One electron on the bare nuclei of C₃H₃F (SMILES CC#CF)

The 7 nuclei of C₃H₃F are fixed by this idealized Z-matrix, in bohr and degrees:
C1
C2 C1 2.75
C3 C2 2.25 C1 180
F4 C3 2.55 C2 180
H5 C1 2.05 C2 111
H6 C1 2.05 C2 111 H5 −120
H7 C1 2.05 C2 111 H5 120
One nonrelativistic electron in ℝ³ has H = −½Δ − Σ Zᵢ/rᵢ in atomic units. We enclose the deepest levels of this ion, C₃H₃F²⁹⁺.

Bounds are rounded outwards (lower ones down, upper ones up). Percentages come from the printed numbers.

Near a nucleus Z, the other 6 attract by Φ + U₁ + U₂ + …, where the multipole Uₗ has the angular mean square (Mₗrˡ)²/(2l+1), so M₁ is the field. Its 1s level should be near e = −Z²/2 − Φ. Distances are shown rounded, but all sums use them unrounded.
C1: Φ = 6/2.75 + 6/5 + 9/7.55 + 3×1/2.05 ≈ 6.037, so e ≈ −24.037. The fields, 0.79 from C2, 0.24 from C3, 0.24 from H5, 0.24 from H6 and 2 more, combine to M₁ = 0.935; M₂ = 0.250 and M₃ = 0.218.
C2: Φ = 6/2.75 + 6/2.25 + 9/4.8 + 3×1/3.98 ≈ 7.478, so e ≈ −25.478. The fields, 1.2 from C3, 0.79 from C1, 0.39 from F4, 0.063 from H5 and 2 more, combine to M₁ = 0.616; M₂ = 0.928 and M₃ = 0.142.
C3: Φ = 6/5 + 6/2.25 + 9/2.55 + 3×1/6.05 ≈ 7.892, so e ≈ −25.892. The fields, 1.4 from F4, 1.2 from C2, 0.24 from C1, 0.027 from H5 and 2 more, combine to M₁ = 0.119; M₂ = 1.13 and M₃ = 0.032.
F4: Φ = 6/7.55 + 6/4.8 + 6/2.55 + 3×1/8.50 ≈ 4.750, so e ≈ −45.250. The fields, 0.92 from C3, 0.26 from C2, 0.11 from C1, 0.014 from H5 and 2 more, combine to M₁ = 1.33; M₂ = 0.435 and M₃ = 0.156.

Cutting space into disjoint balls and their exterior, with Neumann conditions, lowers every level. For a nucleus alone in a ball of radius d, the slopes of hydrogen's regular s and p solutions at Zd give floors, in units of Z²: F (d = 1.2) has its first two levels above −0.501×81 and −0.136×81; C (d = 0.9) has its first two levels above −0.504×36 and −0.183×36; H (d = 0.6) has no level under −2.557. In C3's ball the others attract by at most Σ Z/(distance − 0.9) ≈ 6/4.1 + 6/1.35 + 9/1.65 + 3×1/5.15, which rounds up to 12.0. The exterior's potential is harmonic, so it is lowest on some ball's surface. For each ball, here are that attraction, the floors under its first two levels, and the floor under the potential on its surface.
ball | others | first | second | surface
C1 | 8.7 | −26.9 | −15.3 | −15.4
C2 | 11.0 | −29.2 | −17.6 | −17.7
C3 | 12.0 | −30.2 | −18.6 | −18.7
F4 | 7.5 | −48.1 | −18.6 | −15.0
H5 (the worst H) | 8.9 | −11.5 | – | −10.6
So at most 4 levels lie under ρ = −18.7, set by C3's surface, and the ground energy is at least −48.1, against −450 for the united atom.

With that count, Temple's lower bound lies about σ²/(−18.7 − e) under the energy of a trial function with variance σ². A plain 1s has σ² ≈ M₁²/Z² + 9M₂²/2Z⁴ + 45M₃²/Z⁶. The factor 1 + Σ Uₗ(1/(lZ²) + r/((l+1)Z)), over l ≤ L, cancels those multipoles and gains about 9M₁²/4Z⁴ + 15M₂²/2Z⁶ + 525M₃²/8Z⁸.
C1: σ² ≈ 0.935²/36 + 0.250²/288 + 0.218²/1037 ≈ 0.025, and with every remainder bounded it is at most 0.025, costing 0.025/5.34 = 0.0047. Polarizing gains 0.0015 + 1.0×10⁻⁵ + 1.9×10⁻⁶, and leaves σ² ≤ 0.00042, 9.8×10⁻⁵, 3.6×10⁻⁵ for L = 1, 2, 3.
C2: σ² ≈ 0.616²/36 + 0.928²/288 + 0.142²/1037 ≈ 0.014, and with every remainder bounded it is at most 0.014, costing 0.014/6.78 = 0.0021. Polarizing gains 0.00066 + 0.00014 + 7.9×10⁻⁷, and leaves σ² ≤ 0.0033, 8.5×10⁻⁵, 4.7×10⁻⁵ for L = 1, 2, 3.
C3: σ² ≈ 0.119²/36 + 1.13²/288 + 0.032²/1037 ≈ 0.0048, and with every remainder bounded it is at most 0.0050, costing 0.0050/7.19 = 0.00070. Polarizing gains 2.5×10⁻⁵ + 0.00021 + 4.0×10⁻⁸, and leaves σ² ≤ 0.0047, 5.1×10⁻⁵, 4.9×10⁻⁵ for L = 1, 2, 3.
F4: σ² ≈ 1.33²/81 + 0.435²/1458 + 0.156²/11810 ≈ 0.022, and with every remainder bounded it is at most 0.022, costing 0.022/26.6 = 0.00083. Polarizing gains 0.00061 + 2.7×10⁻⁶ + 3.7×10⁻⁸, and leaves σ² ≤ 0.00016, 5.7×10⁻⁶, 3.0×10⁻⁶ for L = 1, 2, 3.

Lehmann's method treats the 4 functions together: if (H−λ)(H−ρ) is negative on the span of m of them, m levels lie between λ and ρ. Terms between sites are bounded by Cauchy–Schwarz. This and Ritz's upper bounds take 0.4 s of interval arithmetic. The table has each level's enclosure without polarization, its widths before rounding as L grows, and the best enclosure.
level | near | L=0 | widths at L=1, 2, 3 | best | width/Φ
1 | F4 | [−45.25130, −45.25046] | 6×10⁻⁶, 2×10⁻⁷, 1×10⁻⁷ | [−45.25107579, −45.25107568] | 2×10⁻⁶%
2 | C3 | [−25.89304, −25.89230] | 0.0007, 2×10⁻⁵, 2×10⁻⁵ | [−25.89257, −25.89254] | 0.0004%
3 | C2 | [−25.4802, −25.4780] | 0.0005, 3×10⁻⁵, 2×10⁻⁵ | [−25.47891, −25.47887] | 0.0005%
4 | C1 | [−24.0420, −24.0372] | 8×10⁻⁵, 2×10⁻⁵, 7×10⁻⁶ | [−24.038831, −24.038823] | 0.0001%

The C levels spread over at least 1.85, from C3 up to C1. To more digits C1's e is in [−24.0372858, −24.0372857], so level 4 lies between 0.00153 and 0.00155 below it. The balls' −48.1 was 6.3% too low.